A gap by homotopy, when a simple bound is too crude: 6 electrons in 5 orbitals of [O=CH···H···SH]⁻ with H1 1.50 Å from C and 1.44 Å from S

The reacting complex [O=CH···H···SH]⁻, with H1 1.50 Å from C and 1.44 Å from S, in a straight line. It lies in the xy plane. Bond lengths in Å: C–O 1.19. We keep 6 electrons in 5 localized RHF/6-31G orbitals, and freeze the other 28. Filled in the mean field: 1 = σ(H1–C), 2 = πz(C–O), 3 = p(O). Empty: 4 = πz*(C–O), 5 = σ*(C–H1–S).
H = Σ h_pq E_pq + ½ Σ (pq|rs) (E_pq E_rs − δ_qr E_ps), where E_pq = a†_p↑ a_q↑ + a†_p↓ a_q↓. It is defined by these rounded integrals, in millihartree, with h_pq = h_qp and (pq|rs) = (qp|rs) = (rs|pq). Any others are small, and are set to zero.
h11 = −2279, h22 = −2738, h33 = −2791, h44 = −2274, h55 = −1155, h13 = −133, h15 = −316, h24 = 244, h35 = 98
(11|11) = 633, (11|22) = 357, (11|33) = 306, (11|44) = 465, (11|55) = 486, (22|22) = 583, (22|33) = 584, (22|44) = 517, (22|55) = 273, (33|33) = 749, (33|44) = 480, (33|55) = 250, (44|44) = 561, (44|55) = 334, (55|55) = 568
(12|12) = 17, (13|13) = 4, (14|14) = 50, (15|15) = 105, (23|23) = 27, (24|24) = 154, (25|25) = 4, (34|34) = 13, (35|35) = 11, (45|45) = 13
(11|13) = −1, (11|15) = 83, (11|24) = 99, (11|35) = 17, (22|13) = 14, (22|15) = 69, (22|24) = −106, (22|35) = −34, (33|13) = 17, (33|15) = 50, (33|24) = −162, (33|35) = −58, (44|13) = 10, (44|15) = 103, (44|24) = 9, (44|35) = −17, (55|13) = −10, (55|15) = −50, (55|24) = 55, (55|35) = 31
(12|14) = 28, (12|23) = 1, (12|25) = 7, (12|34) = −1, (12|45) = 13, (13|15) = 9, (13|24) = −2, (13|35) = −1, (14|23) = 1, (14|25) = 12, (14|34) = −2, (14|45) = 23, (15|24) = 30, (15|35) = −10, (23|25) = −2, (23|34) = −17, (23|45) = 3, (24|35) = 27, (25|34) = 2, (25|45) = 6, (34|45) = −2

The aim is a proved window on the lowest singlet level of one symmetry, starting from an operator below H whose levels can be written down. The exact low levels and their states were computed first, by diagonalization. No proof relies on them, but they were used to pose the problem, and help to choose the symmetry, where to start, which bounds to try or keep and when to stop. A ket such as |2u2d0⟩ is the normalized, spin-adapted configuration with those occupations n1, n2, …, where u and d are single electrons that raise and lower the running spin by ½ (Condon–Shortley phases, creators in orbital order). Numbers are shown rounded, so 0.00 need not be exactly zero, and bounds are rounded outwards. Any number whose inputs aren't all shown comes from unrounded values, and a list of the lowest or largest may stop within a tie.

Setting up
Every term of H conserves the parity of n2 + n4. E₁ ≤ E₂ ≤ … are the levels of H on the 28 singlet configurations of 6 electrons with n2 + n4 even.
Measure energies from ⟨22200|H|22200⟩ = 2h11 + 2h22 + 2h33 + (11|11) + (22|22) + (33|33) + 4(11|22) + 4(11|33) + 4(22|33) − 2(12|12) − 2(13|13) − 2(23|23) = −2·2279 − 2·2738 − 2·2791 + 633 + 583 + 749 + 4·357 + 4·306 + 4·584 − 2·17 − 2·4 − 2·27 = −8759. The mean field of |22200⟩, F_pq = h_pq + Σ_r n_r [(pq|rr) − ½(pr|rq)], has F11 = −341, F22 = −317, F33 = −293, F44 = 433, F55 = 743 and F13 = −90, with the rest at most 1 in size.
The lowest diagonal energies:
  |22200⟩ at 0
  ⟨2u2d0|H|2u2d0⟩ = F44 − F22 − (22|44) + 2(24|24) = 433 + 317 − 517 + 2·154 = 541 (πz → πz*)
  ⟨u2d20|H|u2d20⟩ = 2F44 − F11 − F33 + (44|44) + (11|33) − 2(11|44) − 2(33|44) + (13|13) + (14|14) + (34|34) = 2·433 + 341 + 293 + 561 + 306 − 2·465 − 2·480 + 4 + 50 + 13 = 544 (σ p(O) → πz*²)
  |22u0d⟩ at 808, |u220d⟩ at 808

A trial state for E₁
Let ψ be the normalized lowest state in a trial space of selected configurations, with the mean μ (an upper bound), the residual r = (H − μ)ψ and the variance σ² = |r|². Select |22200⟩. Then μ = 0.0 and σ² = 43200. Adding a configuration f, with residual r and Δ = H_ff − μ, should lower μ by the second-order gain √(Δ²/4 + r²) − Δ/2 ≈ r²/Δ. Each addition cancels its share of σ², but brings new residuals.
Candidates to add:
  |20220⟩ (πz² → πz*²): r = 154, Δ = 884, gain 26, share 55%
  |ud2ud⟩: r = −42, Δ = 970.5, gain 1.8, share 4%
  |02220⟩: r = 50, Δ = 982, gain 2.5, share 6%
  |02202⟩ (σ² → σ*²): r = 105, Δ = 1635, gain 6.7, share 26%
Add |20220⟩ and |02202⟩, the best two of these for μ. Then μ = −32.49 and σ² = 8360. If the first level is E and the second is at least β > μ, then ⟨(H − E)(H − β)⟩ ≥ 0 gives Temple's bound E ≥ μ − σ²/(β − μ), whose last term is the loss.

Dropping every square
For any occupations ν, put ρ_pp = n_p − ν_p and, for p < q, ρ_pq = E_pq + E_qp. With a and b running over these pairs, H = c + Σ u_a ρ_a + W, where W = ½ Σ (a|b) ρ_a ρ_b and u_pq = h_pq + Σ_r [ν_r (pq|rr) − ½(pr|rq)]. Any part of W with a positive definite matrix is a sum of squares and can be dropped, as in Onsager's argument.
Take ν from |22200⟩, so that u_pq = F_pq + ½ Σ_r (ν_r − 1)(pr|rq):
  u11 = −341 + ½(633 + 17 + 4 − 50 − 105) = −91.5
  u22 = −317 + ½(17 + 583 + 27 − 154 − 4) = −82.5
  u33 = −293 + ½(4 + 27 + 749 − 13 − 11) = 85
  u44 = 433 + ½(50 + 154 + 13 − 561 − 13) = 254.5
  u55 = 743 + ½(105 + 4 + 11 − 13 − 568) = 512.5
  u15 = −1 + ½(83 + 7 − 1 − 23 + 50) = 57
  u24 = 1 + ½(28 − 106 − 17 − 9 − 6) = −54
  u35 = −1 + ½(9 − 2 − 58 + 2 − 31) = −41
  u13 = −75.5
There W has the mean ½ Σ (pq|pq)⟨ρ_pq²⟩ = 50 + 105 + 154 + 4 + 13 + 11 = 337, so c = −337. The rounded matrix (a|b) is positive definite, by an exact check, once 0.5 is added to each (pq|pq) with p < q. As ρ_pq² ≤ 4, this shows that W ≥ −½·0.5·4·10 = −10. That leaves the one-electron operator −169 + Σ u_pq E_pq. Rotating the orbitals within each symmetry to diagonalize u turns its diagonal into −121.9, −90.9, 104.7, 262.9 and 523.2. The lowest fillings in this sector:
  22200, one singlet: −169 − 2·121.9 − 2·90.9 + 2·104.7 = −385.2
  22020, one singlet: −385.2 − 2·104.7 + 2·262.9 = −68.8
  21210, one singlet: −385.2 + 90.94 + 262.94 = −31.3
  22101, one singlet: −385.2 − 104.72 + 523.16 = 33.2
  12120, one singlet: −385.2 + 121.9 − 104.7 + 2·262.9 = 157.8
  12201, one singlet: −385.2 + 121.88 + 523.16 = 259.8
  20220, one singlet: −385.2 + 2·90.94 + 2·262.94 = 322.6
  02220, one singlet: −385.2 + 2·121.9 + 2·262.9 = 384.4
So E₁ ≥ −386, E₂ ≥ −69, E₆ ≥ 259 and E₇ ≥ 322. With β = −69, which isn't above μ, there's no bound yet.

Putting the squares back gradually
Call that one-electron operator B. As V = H − B ≥ 0, every level of H(s) = B + sV rises with s. So start from a level of B that is high enough, and raise s, so that the level below rises towards it. A lower bound on that level there holds for all larger s, which leaves one level fewer to follow (Goerisch's and Plum's homotopy).
The eigenvalues θ₁ ≤ θ₂ ≤ … of H in a trial space of selected configurations (Ritz values) bound the levels from above. Their unit vectors φ_k, with the largest coefficient positive, have residuals r_k = (H − θ_k)φ_k outside that space. Lehmann's bound is Temple's for m states at once. If level m + 1 is at least β > θ_m, then levels 1 to m are at least the eigenvalues, in order, of the matrix L_kl = θ_k δ_kl − r_k·r_l/√((β − θ_k)(β − θ_l)). For every s, select the 24 configurations with at most three electrons moved from |22200⟩. Each bound is L's top eigenvalue. At each stage, scan all the remaining s up to 1, in steps of 0.02, and take the one with the highest bound plus 15s, which favours long steps. The rows show that s, up to two others near it and the one nearest the estimate. The homotopy was run from each of B's levels 3 to 8, in each of two trial spaces. The run below was picked, among those of at most four stages that raise s at least twice, for a wide gap at a low cost.
At s = 0, θ₆ = 260 belongs to 0.90|u220d⟩ + 0.33|22u0d⟩ + …, in which ⟨V⟩ = 697. So it should reach β = 322 near s = 62/697 = 0.09. From the scan:
  s = 0: θ₆ = 259.9, L66 = 259.85 − 20.2/62.15 = 259.5, level 6 ≥ 259
  s = 0.08: θ₆ = 313.8, L66 = 313.77 − 2.31/8.23 = 313.5, level 6 ≥ 313
  s = 0.12: θ₆ = 339.5, too far
Take s = 0.08, so E₆ ≥ 313.
At s = 0.08, θ₅ = 203 belongs to 0.75|u2d20⟩ − 0.49|22020⟩ + …, in which ⟨V⟩ = 580. So it should reach β = 313 near s = 0.08 + 110/580 = 0.27. From the scan:
  s = 0.18: θ₅ = 263.2, L55 = 263.2 − 20.6/49.8 = 262.8, level 5 ≥ 262
  s = 0.24: θ₅ = 301.0, L55 = 301.0 − 125/12.0 = 290.6, level 5 ≥ 290
  s = 0.26: θ₅ = 314.0, too far
  s = 0.28: θ₅ = 327.1, too far
Take s = 0.24, so E₅ ≥ 290.
At s = 0.24, θ₄ = 224 belongs to 0.89|22u0d⟩ − 0.41|u220d⟩ + …, in which ⟨V⟩ = 681. So it should reach β = 290 near s = 0.24 + 66/681 = 0.34. From the scan:
  s = 0.24: θ₄ = 224.1, L44 = 224.1 − 21.5/65.9 = 223.8, level 4 ≥ 223
  s = 0.32: θ₄ = 276.6, L44 = 276.6 − 36.3/13.4 = 273.9, level 4 ≥ 273
  s = 0.34: θ₄ = 289.2, L44 = 289.1875 − 43.43/0.8125 = 235.7, the other entries lift the top eigenvalue to 236.1, level 4 ≥ 236
Take s = 0.32, so E₄ ≥ 273.
At s = 0.32, θ₃ = 159 belongs to 0.89|2u2d0⟩ + 0.30|u2d20⟩ + …, in which ⟨V⟩ = 547. So it should reach β = 273 near s = 0.32 + 114/547 = 0.53. From the scan:
  s = 0.44: θ₃ = 223.2, L33 = 223.2 − 250/49.8 = 218.2, the other entries lift the top eigenvalue to 220.5, level 3 ≥ 220
  s = 0.52: θ₃ = 263.6, L33 = 263.57 − 414/9.43 = 219.7, the other entries lift the top eigenvalue to 252.8, level 3 ≥ 252
  s = 0.56: θ₃ = 283.1, too far
Take s = 0.52, so E₃ ≥ 252. There θ₂ = 255.6 leaves no room for another step, but the same matrix gives E₂ ≥ 208.

Closing the window on E₁
With β = 208, E₁ ≥ −32.49 − 8360/240.5 = −67.3. From here, aim for a window of at most 2 on E₁.

Improving the trial state for E₁
The largest |r| are 46 on |02220⟩, 40 on |ud2ud⟩ and 35 on |2uudd⟩. Totals above each cut:
  above 30: three configurations, gain 4.5, share 59%
  above 20: seven configurations, gain 6.7, share 89%
  above 10: 11 configurations, gain 7.3, share 98%
  above 5: 14 configurations, gain 7.4, share 99.8%
This step's goal is to bring the window on E₁ below 1.8. Of the cuts on |r| that were tried (30, 20 and 10), take the highest that meets the goal. Add all above 10, and then any whose new residuals are above it, which takes the trial space from three to 16 configurations. Then μ = −40.07 and σ² = 314. So E₁ ≥ −40.07 − 314/248 = −41.34.

Result
So E₁ lies in [−41.34, −40.07], a window of 1.27. Diagonalization gives E₁ = −40.413 and E₂ = 452 (computed).

A second case: 6 electrons in 5 orbitals of [O=CH···H···SH]⁻ with H1 1.15 Å from C and 2.03 Å from S

The reacting complex [O=CH···H···SH]⁻, with H1 1.15 Å from C and 2.03 Å from S, in a straight line. It lies in the xy plane. Bond lengths in Å: C–O 1.19. We keep 6 electrons in 5 localized RHF/6-31G orbitals, and freeze the other 28. Filled in the mean field: 1 = σ(H1–C), 2 = πz(C–O), 3 = p(O). Empty: 4 = πz*(C–O), 5 = σ*(H1–C).
Now H has these integrals:
h11 = −2551, h22 = −2791, h33 = −2852, h44 = −2369, h55 = −1542, h13 = −122, h15 = 251, h24 = 239, h35 = −78
(11|11) = 698, (11|22) = 363, (11|33) = 308, (11|44) = 456, (11|55) = 625, (22|22) = 575, (22|33) = 579, (22|44) = 525, (22|55) = 340, (33|33) = 757, (33|44) = 492, (33|55) = 301, (44|44) = 560, (44|55) = 415, (55|55) = 628
(12|12) = 15, (13|13) = 4, (14|14) = 39, (15|15) = 152, (23|23) = 26, (24|24) = 162, (25|25) = 8, (34|34) = 14, (35|35) = 16, (45|45) = 20
(11|13) = −10, (11|15) = −22, (11|24) = 100, (11|35) = −34, (22|13) = 15, (22|15) = −70, (22|24) = −99, (22|35) = 33, (33|13) = 17, (33|15) = −48, (33|24) = −168, (33|35) = 65, (44|13) = 11, (44|15) = −100, (44|24) = 1, (44|35) = 15, (55|13) = −13, (55|15) = 36, (55|24) = 79, (55|35) = −36
(12|14) = 24, (12|23) = 2, (12|25) = −9, (12|45) = −15, (13|15) = −16, (13|24) = −3, (13|35) = 2, (14|23) = 1, (14|25) = −14, (14|34) = −1, (14|45) = −24, (15|24) = −31, (15|35) = −13, (23|25) = 2, (23|34) = −18, (23|45) = −4, (24|35) = −35, (25|34) = −3, (25|45) = 11, (34|45) = 2

The aim is a proved window on the lowest singlet level of one symmetry, starting from an operator below H whose levels can be written down. Again the exact levels and states were used to pose the problem, and help to choose the symmetry, where to start, which bounds to try or keep and when to stop.

Setting up
Every term of H conserves the parity of n2 + n4. E₁ ≤ E₂ ≤ … are the levels of H on the 28 singlet configurations of 6 electrons with n2 + n4 even.
Measure energies from ⟨22200|H|22200⟩ = 2h11 + 2h22 + 2h33 + (11|11) + (22|22) + (33|33) + 4(11|22) + 4(11|33) + 4(22|33) − 2(12|12) − 2(13|13) − 2(23|23) = −2·2551 − 2·2791 − 2·2852 + 698 + 575 + 757 + 4·363 + 4·308 + 4·579 − 2·15 − 2·4 − 2·26 = −9448. The mean field of |22200⟩ has F11 = −530, F22 = −373, F33 = −351, F44 = 362, F55 = 814 and F13 = −87, with the rest at most 2 in size.
The lowest diagonal energies:
  |22200⟩ at 0
  ⟨2u2d0|H|2u2d0⟩ = F44 − F22 − (22|44) + 2(24|24) = 362 + 373 − 525 + 2·162 = 534 (πz → πz*)
  ⟨u2d20|H|u2d20⟩ = 2F44 − F11 − F33 + (44|44) + (11|33) − 2(11|44) − 2(33|44) + (13|13) + (14|14) + (34|34) = 2·362 + 530 + 351 + 560 + 308 − 2·456 − 2·492 + 4 + 39 + 14 = 634 (σ p(O) → πz*²)
  ⟨22020|H|22020⟩ = 2F44 − 2F33 + (33|33) + (44|44) − 4(33|44) + 2(34|34) = 2·362 + 2·351 + 757 + 560 − 4·492 + 2·14 = 803 (p(O)² → πz*²)
  |20220⟩ at 829

A trial state for E₁
Select |22200⟩. Then μ = 0.0 and σ² = 59100.
Candidates to add:
  |2uudd⟩: r = 55.4, Δ = 1490, gain 2.1, share 5%
  |20220⟩ (πz² → πz*²): r = 162, Δ = 829, gain 31, share 44%
  |ud2ud⟩: r = 45, Δ = 1126.5, gain 1.8, share 3%
  |02202⟩ (σ² → σ*²): r = 152, Δ = 1818, gain 13, share 39%
Add |20220⟩ and |02202⟩, the best two of these for μ. Then μ = −42.5 and σ² = 10100.

Dropping every square
Take ν from |22200⟩, so that u_pq = F_pq + ½ Σ_r (ν_r − 1)(pr|rq):
  u11 = −530 + ½(698 + 15 + 4 − 39 − 152) = −267
  u22 = −373 + ½(15 + 575 + 26 − 162 − 8) = −150
  u33 = −351 + ½(4 + 26 + 757 − 14 − 16) = 27.5
  u44 = 362 + ½(39 + 162 + 14 − 560 − 20) = 179.5
  u55 = 814 + ½(152 + 8 + 16 − 20 − 628) = 578
  u15 = 0 + ½(−22 − 9 + 2 + 24 − 36) = −20.5
  u24 = −2 + ½(24 − 99 − 18 − 1 − 11) = −54.5
  u35 = −1 + ½(−16 + 2 + 65 − 2 + 36) = 41.5
  u13 = −75.5
There W has the mean ½ Σ (pq|pq)⟨ρ_pq²⟩ = 39 + 152 + 162 + 8 + 14 + 16 = 391, so c = −391. The rounded matrix (a|b) is positive definite, by an exact check, once 1 is added to each (pq|pq) with p < q. As ρ_pq² ≤ 4, this shows that W ≥ −½·1·4·10 = −20. That leaves the one-electron operator 368 + Σ u_pq E_pq. Rotating the orbitals within each symmetry to diagonalize u turns its diagonal into −285.3, −158.8, 41.9, 188.3 and 581.9. The lowest fillings in this sector:
  22200, one singlet: 368 − 2·285.3 − 2·158.8 + 2·41.9 = −436.4
  22020, one singlet: −436.4 − 2·41.93 + 2·188.3 = −143.7
  21210, one singlet: −436.4 + 158.8 + 188.3 = −89.3
  22101, one singlet: −436.4 − 41.9 + 581.9 = 103.6
  12120, one singlet: −436.4 + 285.3 − 41.9 + 2·188.3 = 183.6
  20220, one singlet: −436.4 + 2·158.78 + 2·188.28 = 257.7
So E₁ ≥ −437, E₂ ≥ −144, E₄ ≥ 103 and E₅ ≥ 183. With β = −144, which isn't above μ, there's no bound yet.

Putting the squares back gradually
For every s, select the 16 configurations with at most two electrons moved from |22200⟩. The homotopy was run from each of B's levels 3 to 8, in each of two trial spaces. The run below was picked, among those of at most four stages that raise s at least twice, for a wide gap at a low cost.
At s = 0, θ₄ = 105 belongs to 0.94|22u0d⟩ − 0.22|u220d⟩ + …, in which ⟨V⟩ = 956. So it should reach β = 183 near s = 78/956 = 0.08. From the scan:
  s = 0.02: θ₄ = 123.5, L44 = 123.5 − 384/59.5 = 117.0, level 4 ≥ 117
  s = 0.06: θ₄ = 159.9, L44 = 159.9 − 102/23.1 = 155.5, level 4 ≥ 155
  s = 0.08: θ₄ = 177.4, L44 = 177.44 − 125.4/5.56 = 154.9, level 4 ≥ 154
  s = 0.1: θ₄ = 194.5, too far
Take s = 0.06, so E₄ ≥ 155.
At s = 0.06, θ₃ = −49 belongs to 0.96|2u2d0⟩ − 0.19|22200⟩ + …, in which ⟨V⟩ = 659. So it should reach β = 155 near s = 0.06 + 204/659 = 0.37. From the scan:
  s = 0.26: θ₃ = 82.6, L33 = 82.6 − 2058/72.4 = 54.2, the other entries lift the top eigenvalue to 55.2, level 3 ≥ 55
  s = 0.28: θ₃ = 96.7, L33 = 96.7 − 2464/58.3 = 54.4, the other entries lift the top eigenvalue to 57.2, level 3 ≥ 57
  s = 0.32: θ₃ = 126.3, L33 = 126.28 − 3329.6/28.72 = 10.35, the other entries lift the top eigenvalue to 39.9, level 3 ≥ 39
  s = 0.36: θ₃ = 156.6, too far
Take s = 0.28, so E₃ ≥ 57. There θ₂ = 84.9 leaves no room for another step, but the same matrix gives E₂ ≥ 41.

Closing the window on E₁
With β = 41, E₁ ≥ −42.5 − 10100/83.5 = −164. From here, aim for a window of at most 5 on E₁.

Improving the trial state for E₁
The largest |r| are 44 on |ud2ud⟩, 43 on |2uudd⟩ and 41 on |00222⟩. Totals above each cut:
  above 30: five configurations, gain 5.1, share 76%
  above 20: seven configurations, gain 6.9, share 91%
  above 10: 10 configurations, gain 7.2, share 97%
  above 5: 13 configurations, gain 7.4, share 99.4%
This step's goal is to bring the window on E₁ below 4.6. Of the cuts on |r| that were tried (30, 20 and 10), take the highest that meets the goal. Add all above 10, and then any whose new residuals are above it, which takes the trial space from three to 17 configurations. Then μ = −50.19 and σ² = 260. So E₁ ≥ −50.188 − 260.1/91.19 = −53.05.

Result
So E₁ lies in [−53.05, −50.18], a window of 2.87. Diagonalization gives E₁ = −50.327 and E₂ = 452 (computed).